The magnetization curve of the spin-3/2 XXZ chain with single-ion anisotropy

Each site n ∈ ℤ has a spin Sₙ of length 3/2 (ħ = 1), and

H = H₀ − h Sᶻ_total, with H₀ = Σₙ [SˣₙSˣₙ₊₁ + SʸₙSʸₙ₊₁ − 0.5 SᶻₙSᶻₙ₊₁ + 0.5 (Sᶻₙ)²].

Bound M, the ground state's Sᶻ per site, for h ≥ 0.

Bounds on energies, M and h are rounded outwards (lower ones down, upper ones up). Widths come from the printed bounds.

Let e(h) be the ground-state energy per site. At h = 1.6, the translates of

K = 0.35 (Sˣ₁Sˣ₂ + Sʸ₁Sʸ₂) + 0.3 (Sˣ₂Sˣ₃ + Sʸ₂Sʸ₃) + 0.35 (Sˣ₃Sˣ₄ + Sʸ₃Sʸ₄) − 0.25 Sᶻ₁Sᶻ₂ − 0.25 Sᶻ₃Sᶻ₄ + 0.05 (Sᶻ₁)² + 0.2 (Sᶻ₂)² + 0.2 (Sᶻ₃)² + 0.05 (Sᶻ₄)² − 0.15 Sᶻ₁ − 0.65 Sᶻ₂ − 0.65 Sᶻ₃ − 0.15 Sᶻ₄

add up to H. The lowest sectors of K begin at −2.656 for total Sᶻ = 2 (31 states), −2.747 for 3 (20), −2.745 for 4 (10) and −2.640 for 5 (4). So e(1.6) ≥ −2.747.

Below, L ≤ e comes in the same way from clusters of up to six spins, with optimized weights. These are separate certificates, which are not printed, and L(1.6) = −2.727 improves on the bound from K. A matrix-product state with ⟨H₀⟩ ≤ ε and magnetization m (both rounded safely) gives e ≤ U = ε − hm, rounded up. Reversing all spins shows that M ≥ 0 for h > 0. A ground state at h is a trial state at h′, so (h′ − h)M ≤ U(h) − L(h′), and the best h′ on each side gives the last column. A cluster certificate proves M = 1.5 for h > 2.501.

h | ε | m | U | L | proved M
0 | −1.9982 | 0 | −1.9982 | −2.029 | within ±0.18
0.2 | −1.9872 | 0.1099 | −2.0091 | −2.037 | 0 to 0.30
0.4 | −1.9542 | 0.2198 | −2.0421 | −2.07 | 0.03 to 0.40
0.6 | −1.8991 | 0.33 | −2.0971 | −2.127 | 0.15 to 0.51
0.8 | −1.8217 | 0.4406 | −2.1741 | −2.2 | 0.26 to 0.62
1 | −1.7218 | 0.5515 | −2.2733 | −2.3 | 0.36 to 0.72
1.2 | −1.5991 | 0.6631 | −2.3948 | −2.422 | 0.48 to 0.84
1.4 | −1.4528 | 0.7756 | −2.5386 | −2.561 | 0.59 to 0.95
1.6 | −1.2822 | 0.8893 | −2.705 | −2.727 | 0.72 to 1.05
1.8 | −1.0857 | 1.0049 | −2.8945 | −2.916 | 0.83 to 1.15
2 | −0.8609 | 1.1232 | −3.1073 | −3.124 | 0.95 to 1.25
2.2 | −0.6011 | 1.2469 | −3.3442 | −3.357 | 1.10 to 1.37
2.4 | −0.2833 | 1.3848 | −3.6068 | −3.6167 | 1.24 to 1.47
2.6 | 0 | 1.5 | −3.9 | −3.9 | 1.5

The trial magnetization rises at every step of this grid until it saturates.

At h = 1.2, the rows 0.8 and 1.6 give (−2.2 + 2.3948)/0.4 ≤ M ≤ (−2.3948 + 2.727)/0.4. That interval depends on the cluster as follows. The row S₁…S₄ beats the −2.747 of K on the same cluster, because K has simple weights in place of the optimal ones.

cluster | L(0.8) | L(1.6) | M(1.2) | width, as a part of saturation | time
S₁S₂ | −2.40001 | −2.85001 | 0 to 1.14 | 76% | 0.03 s
S₁S₂S₃ | −2.28 | −2.794 | 0.28 to 1.00 | 48% | 0.05 s
S₁…S₄ | −2.234 | −2.746 | 0.40 to 0.88 | 32% | 0.1 s
S₁…S₅ | −2.212 | −2.739 | 0.45 to 0.87 | 28% | 0.6 s
up to 6 spins | −2.2 | −2.727 | 0.48 to 0.84 | 24% | 5 s

The rounded table can't prove an exactly flat plateau, but it limits how wide one can be. A state of magnetization M has ⟨H₀⟩ ≥ L + hM for every row of the first table. To be a ground state it must lie at or below every trial energy, which is possible only between the fields listed here for chosen values of M.

M | ⟨H₀⟩ ≥ | lowest h | highest h
0 | −2.029 | 0 | (−1.9542 + 2.029)/0.2198 ≤ 0.35
1/2 | −1.8 | (−1.8 + 1.8991)/(0.5 − 0.33) ≥ 0.58 | (−1.5991 + 1.8)/(0.6631 − 0.5) ≤ 1.24
1 | −1.116 | (−1.116 + 1.2822)/(1 − 0.8893) ≥ 1.50 | (−0.8609 + 1.116)/(1.1232 − 1) ≤ 2.08